Traces of powers of H for eight Pauli strings on three qubits

Each site has a spin ½ with Pauli matrices X, Y, Z, and a string is a product of these. From symmetries and four moments of the spectrum, bound the lowest eigenvalue E₀ of
  (a) H = −2Z₁ + 2Z₂ + Z₁X₂ + 2Y₁X₂ − X₂X₃ + 2Z₁X₂X₃ + 2X₁X₂Z₃ + X₁Y₂Z₃
  (b) H = Z₁ + 4Z₂ − Z₁X₂ + 4Y₁X₂ + 2X₂X₃ + 2Z₁X₂X₃ − X₁X₂Z₃ + X₁Y₂Z₃

Bounds are rounded outwards (lower ones down, upper ones up). Percentages come from the rounded numbers as printed.

(a) Let τ be the trace divided by 8, which picks out the constant term. Then τ(H) = 0 and τ(H²) = 4 + 4 + 1 + 4 + 1 + 4 + 4 + 1 = 23. The commuting pairs give
  2(−2Z₁)(2Z₂) = −8Z₁Z₂
  2(−2Z₁)(Z₁X₂) = −4X₂
  2(−2Z₁)(−X₂X₃) = 4Z₁X₂X₃
  2(−2Z₁)(2Z₁X₂X₃) = −8X₂X₃
  2(Z₁X₂)(−X₂X₃) = −2Z₁X₃
  2(Z₁X₂)(2Z₁X₂X₃) = 4X₃
  2(Z₁X₂)(X₁Y₂Z₃) = −2Y₁Z₂Z₃
  2(2Y₁X₂)(−X₂X₃) = −4Y₁X₃
  2(2Y₁X₂)(X₁Y₂Z₃) = 4Z₁Z₂Z₃
  2(−X₂X₃)(2Z₁X₂X₃) = −4Z₁
  2(−X₂X₃)(X₁Y₂Z₃) = −2X₁Z₂Y₃
  2(2Z₁X₂X₃)(2X₁X₂Z₃) = 8Y₁Y₃
so H² = 23 − 8Z₁Z₂ − 4X₂ + 4Z₁X₂X₃ − 8X₂X₃ − 2Z₁X₃ + 4X₃ − 2Y₁Z₂Z₃ − 4Y₁X₃ + 4Z₁Z₂Z₃ − 4Z₁ − 2X₁Z₂Y₃ + 8Y₁Y₃. Pairing equal strings, τ(H³) = −2·(−4) + 8 + 2·4 = 24 and τ(H⁴) = 23² + 8² + 4² + 4² + 8² + 2² + 4² + 2² + 4² + 4² + 4² + 2² + 8² = 829.

By Samuelson's inequality, a value taken by a fraction w of a list is within √(variance·(1/w − 1)) of its mean. With w = 1/8, E₀ ≥ −√(23·7) = −√161 ≥ −12.6886.

The same inequality holds for the spectrum of (H − 3/2)². For (H − a)², the mean is τ(H²) + a² and the variance is τ(H⁴) − τ(H²)² − 4aτ(H³) + 4a²τ(H²). Here the mean is 23 + 9/4 = 101/4 and the variance is 829 − 529 − 144 + 207 = 363. So (E₀ − 3/2)² ≤ 101/4 + √(363·7) = 101/4 + 11√21, and E₀ ≥ −7.1982.

The best mixed state proportional to (H − b)² has as its energy the lower root of τ(H²)x² − τ(H³)x − τ(H²)². From 23x² − 24x − 529 = 0, E₀ ≤ −4.3023. To do better, take the state (unnormalized, with Z = 1 on ↑):
  (2 − i)|↑↑↑⟩ + 2|↑↑↓⟩ + (−2 + i)|↑↓↑⟩ − 7|↑↓↓⟩ + (−2 + 2i)|↓↑↓⟩ + (−2 + i)|↓↓↑⟩ on sites 1, 2 and 3, with ⟨Z₁⟩ = 25/38, ⟨Z₂⟩ = −21/38, ⟨Y₁X₂⟩ = ⟨X₁Y₂Z₃⟩ = −7/19, ⟨Z₁X₂⟩ = ⟨X₁X₂Z₃⟩ = −1/2, ⟨X₂X₃⟩ = −6/19, ⟨Z₁X₂X₃⟩ = −12/19
This gives ⟨H⟩ = −2·(25/38) + 2·(−21/38) − 1/2 + 2·(−7/19) + 6/19 + 2·(−12/19) + 2·(−1/2) − 7/19 = −227/38 ≤ −5.9736.

Hence −7.1982 ≤ E₀ ≤ −5.9736, a gap of 21% of the trial energy's depth below the spectrum's mean (at 0). Numerically (uncertified) E₀ ≈ −6.0782, so the lower bound has 91% of the slack.

(b) Here τ(H²) = 1 + 16 + 1 + 16 + 4 + 4 + 1 + 1 = 44. The commuting pairs give
  2(Z₁)(4Z₂) = 8Z₁Z₂
  2(Z₁)(−Z₁X₂) = −2X₂
  2(Z₁)(2X₂X₃) = 4Z₁X₂X₃
  2(Z₁)(2Z₁X₂X₃) = 4X₂X₃
  2(−Z₁X₂)(2X₂X₃) = −4Z₁X₃
  2(−Z₁X₂)(2Z₁X₂X₃) = −4X₃
  2(−Z₁X₂)(X₁Y₂Z₃) = 2Y₁Z₂Z₃
  2(4Y₁X₂)(2X₂X₃) = 16Y₁X₃
  2(4Y₁X₂)(X₁Y₂Z₃) = 8Z₁Z₂Z₃
  2(2X₂X₃)(2Z₁X₂X₃) = 8Z₁
  2(2X₂X₃)(X₁Y₂Z₃) = 4X₁Z₂Y₃
  2(2Z₁X₂X₃)(−X₁X₂Z₃) = −4Y₁Y₃
so H² = 44 + 8Z₁Z₂ − 2X₂ + 4Z₁X₂X₃ + 4X₂X₃ − 4Z₁X₃ − 4X₃ + 2Y₁Z₂Z₃ + 16Y₁X₃ + 8Z₁Z₂Z₃ + 8Z₁ + 4X₁Z₂Y₃ − 4Y₁Y₃. Pairing equal strings, τ(H³) = 8 + 2·4 + 2·4 = 24 and τ(H⁴) = 44² + 8² + 2² + 4² + 4² + 4² + 4² + 2² + 16² + 8² + 8² + 4² + 4² = 2488.

With w = 1/8, E₀ ≥ −√(44·7) = −2√77 ≥ −17.5500.

The same inequality holds for the spectrum of (H − 3/2)². Here the mean is 44 + 9/4 = 185/4 and the variance is 2488 − 1936 − 144 + 396 = 804. So (E₀ − 3/2)² ≤ 185/4 + √(804·7) = 185/4 + 2√1407, and E₀ ≥ −9.5123.

From 44x² − 24x − 1936 = 0, E₀ ≤ −6.3661. To do better, take the state:
  (1 + 4i)|↑↑↑⟩ − i|↑↑↓⟩ + i|↑↓↑⟩ + (−1 − 5i)|↑↓↓⟩ + (−2 + i)|↓↑↓⟩ + 6|↓↓↑⟩ on sites 1, 2 and 3, with ⟨Z₁⟩ = 2/43, ⟨Z₂⟩ = −20/43, ⟨Y₁X₂⟩ = ⟨X₁Y₂Z₃⟩ = −35/43, ⟨Z₁X₂⟩ = ⟨X₁X₂Z₃⟩ = 9/43, ⟨X₂X₃⟩ = −34/43, ⟨Z₁X₂X₃⟩ = −10/43
This gives ⟨H⟩ = 2/43 + 4·(−20/43) − 9/43 + 4·(−35/43) + 2·(−34/43) + 2·(−10/43) − 9/43 − 35/43 = −359/43 ≤ −8.3488.

Hence −9.5123 ≤ E₀ ≤ −8.3488, a gap of 14% of the trial energy's depth below the spectrum's mean (at 0). Numerically E₀ ≈ −8.3988, so the lower bound has 96% of the slack.